Casimir bounds for a Heisenberg magnet in a field on a graph of five sites and seven bonds

Site i has spin sᵢ and spin vector Sᵢ (ħ = 1). Enclose the lowest eigenvalue E₀ of
  H = 4S₁·S₂ + S₁·S₃ + S₁·S₄ + 4S₂·S₅ + 4S₃·S₄ + S₃·S₅ + S₄·S₅ − 7Σᵢ Sᵢᶻ, with spin 1/2 on sites 1 and 5; 1 on sites 2, 3 and 4

Bounds are rounded outwards (lower ones down, upper ones up). Percentages come from the rounded numbers as printed.

Giving each term its own lowest eigenvalue, E₀ ≥ −48. Larger blocks can do better, and the addition of angular momenta solves some of them.

If the spins of two groups of sites add up to p ≥ q, the scalar product of their spin vectors is at least −q(p + 1). Two groups of sites whose spins add up to p and q have, at total spin S, a scalar product of at least [S(S+1) − p(p+1) − q(q+1)]/2. When a block's field μ equals one of its allowed values of S, S(S+1)/2 − μS is least there. Allowing single bonds to take shares of the field, write H as the sum of the left sides in
  −S₅ᶻ ≥ −1/2
  (4/3)S₁·S₂ ≥ −(4/3)·(1/2)·2 = −4/3
  (8/3)[S₁·S₂ − (3/2)(S₁ + S₂)ᶻ] ≥ (8/3)[(15/4 − 3/4 − 2)/2 − 9/4] = −14/3
  S₁·S₃ − (3/2)(S₁ + S₃)ᶻ ≥ (15/4 − 3/4 − 2)/2 − 9/4 = −7/4
  S₁·S₄ − (3/2)(S₁ + S₄)ᶻ ≥ −7/4
  2S₂·S₅ ≥ −2·(1/2)·2 = −2
  2[S₂·S₅ − (3/2)(S₂ + S₅)ᶻ] ≥ 2[(15/4 − 2 − 3/4)/2 − 9/4] = −7/2
  4[S₃·S₄ − (S₃ + S₄)ᶻ] ≥ 4[(2 − 2·2)/2 − 1] = −8
  S₃·S₅ − (3/2)(S₃ + S₅)ᶻ ≥ (15/4 − 2 − 3/4)/2 − 9/4 = −7/4
  S₄·S₅ − (3/2)(S₄ + S₅)ᶻ ≥ −7/4
The shared terms add up: −1 − 2·(3/2) − 1·(3/2) − 1·(3/2) = −7 for S₅ᶻ; 4/3 + 8/3 = 4 for S₁·S₂; −(8/3)·(3/2) − 1·(3/2) − 1·(3/2) = −7 for S₁ᶻ; −(8/3)·(3/2) − 2·(3/2) = −7 for S₂ᶻ; −1·(3/2) − 4 − 1·(3/2) = −7 for S₃ᶻ, S₄ᶻ; 2 + 2 = 4 for S₂·S₅. So E₀ ≥ −27.

Allowing stars (a site with some of its neighbours), write H as the sum of the left sides in
  (58/37)[S₁·S₂ − (3/2)(S₁ + S₂)ᶻ] ≥ (58/37)[(15/4 − 3/4 − 2)/2 − 9/4] = −203/74
  (58/37)[S₂·S₅ − (3/2)(S₂ + S₅)ᶻ] ≥ (58/37)[(15/4 − 2 − 3/4)/2 − 9/4] = −203/74
  (56/37)[S₃·S₄ − 2(S₃ + S₄)ᶻ] ≥ (56/37)[(6 − 2·2)/2 − 4] = −168/37
  (5/37)S₁·(S₂ + S₃ + S₄) ≥ −(5/37)·(1/2)·4 = −10/37
  (85/37)[S₂·(S₁ + S₅) − (S₁ + S₂ + S₅)ᶻ] ≥ (85/37)[(2 − 2·2)/2 − 1] = −170/37
  (23/37)[S₃·(S₁ + S₄) − (3/2)(S₁ + S₃ + S₄)ᶻ] ≥ (23/37)[(15/4 − 2 − 15/4)/2 − 9/4] = −299/148
  (9/37)[S₃·(S₁ + S₅) − (S₁ + S₃ + S₅)ᶻ] ≥ (9/37)[(2 − 2·2)/2 − 1] = −18/37
  (23/37)[S₃·(S₄ + S₅) − (3/2)(S₃ + S₄ + S₅)ᶻ] ≥ −299/148
  (23/37)[S₄·(S₁ + S₃) − (3/2)(S₁ + S₃ + S₄)ᶻ] ≥ −299/148
  (9/37)[S₄·(S₁ + S₅) − (S₁ + S₄ + S₅)ᶻ] ≥ −18/37
  (23/37)[S₄·(S₃ + S₅) − (3/2)(S₃ + S₄ + S₅)ᶻ] ≥ −299/148
  (5/37)S₅·(S₂ + S₃ + S₄) ≥ −10/37
Here 58/37 + 5/37 + 85/37 = 4 for S₁·S₂; −(58/37)·(3/2) − 85/37 − (23/37)·(3/2) − 9/37 − (23/37)·(3/2) − 9/37 = −7 for S₁ᶻ; −(58/37)·(3/2) − (58/37)·(3/2) − 85/37 = −7 for S₂ᶻ; 58/37 + 85/37 + 5/37 = 4 for S₂·S₅; −(58/37)·(3/2) − 85/37 − 9/37 − (23/37)·(3/2) − 9/37 − (23/37)·(3/2) = −7 for S₅ᶻ; 56/37 + 23/37 + 23/37 + 23/37 + 23/37 = 4 for S₃·S₄; −(56/37)·2 − (23/37)·(3/2) − 9/37 − (23/37)·(3/2) − (23/37)·(3/2) − (23/37)·(3/2) = −7 for S₃ᶻ; −(56/37)·2 − (23/37)·(3/2) − (23/37)·(3/2) − (23/37)·(3/2) − 9/37 − (23/37)·(3/2) = −7 for S₄ᶻ; 5/37 + 23/37 + 9/37 = 1 for S₁·S₃, S₁·S₄; 9/37 + 23/37 + 5/37 = 1 for S₃·S₅, S₄·S₅. So E₀ ≥ −896/37 ≥ −24.2163.

Over all pairs of a group with total spin S, Σ Sᵢ·Sⱼ = [S(S+1) − Σ sᵢ(sᵢ+1)]/2. Allowing fully connected groups, write H as the sum of the left sides in
  S₁·S₂ − (3/2)(S₁ + S₂)ᶻ ≥ −7/4
  S₂·S₅ − (3/2)(S₂ + S₅)ᶻ ≥ −7/4
  2[S₃·S₄ − 2(S₃ + S₄)ᶻ] ≥ 2[(6 − 2·2)/2 − 4] = −6
  2[S₂·(S₁ + S₅) − (S₁ + S₂ + S₅)ᶻ] ≥ 2[(2 − 2·2)/2 − 1] = −4
  S₂·(S₁ + S₅) − 2(S₁ + S₂ + S₅)ᶻ ≥ (6 − 2·2)/2 − 4 = −3
  S₁·S₃ + S₁·S₄ + S₃·S₄ − (3/2)(S₁ + S₃ + S₄)ᶻ ≥ (15/4 − 3/4 − 2·2)/2 − 9/4 = −11/4
  S₃·S₄ + S₃·S₅ + S₄·S₅ − (3/2)(S₃ + S₄ + S₅)ᶻ ≥ (15/4 − 2·2 − 3/4)/2 − 9/4 = −11/4
Here 1 + 2 + 1 = 4 for S₁·S₂, S₂·S₅; −1·(3/2) − 2 − 1·2 − 1·(3/2) = −7 for S₁ᶻ, S₅ᶻ; −1·(3/2) − 1·(3/2) − 2 − 1·2 = −7 for S₂ᶻ; 2 + 1 + 1 = 4 for S₃·S₄; −2·2 − 1·(3/2) − 1·(3/2) = −7 for S₃ᶻ, S₄ᶻ. So E₀ ≥ −22. Allowing bipartite blocks (two groups with every bond between them) gains nothing.

For an upper bound, take the state with
  S₁ + S₅ (spin 1) and S₂ coupled to spin 1 up, with scalar product −1 and ⟨S₁ᶻ⟩ = ⟨S₅ᶻ⟩ = 1/4, ⟨S₂ᶻ⟩ = 1/2
  S₄ and S₃ coupled to spin 1 up, with scalar product −1 and ⟨S₃ᶻ⟩ = ⟨S₄ᶻ⟩ = 1/2
The moments follow from a rule: if spins p and q are coupled to total spin S with Sᶻ = S, the first has the mean z component [S(S+1) + p(p+1) − q(q+1)]/(2S + 2). In a group of sites at its largest spin p, Sᵢ acts as sᵢ/p times the group's spin, and an inner bond gives sᵢsⱼ. A bond between separate factors of the state gives ⟨Sᵢᶻ⟩⟨Sⱼᶻ⟩. This gives ⟨H⟩ = 4·(−1/2) + (1/4)·(1/2) + (1/4)·(1/2) + 4·(−1/2) + 4·(−1) + (1/2)·(1/4) + (1/2)·(1/4) − 7·2 = −43/2 = −21.5.

Hence −22 ≤ E₀ ≤ −21.5, a gap of 2.3% of the trial energy's depth below the spectrum's mean (at 0). Numerically (uncertified) E₀ ≈ −21.6056, so the lower bound has 79% of the slack.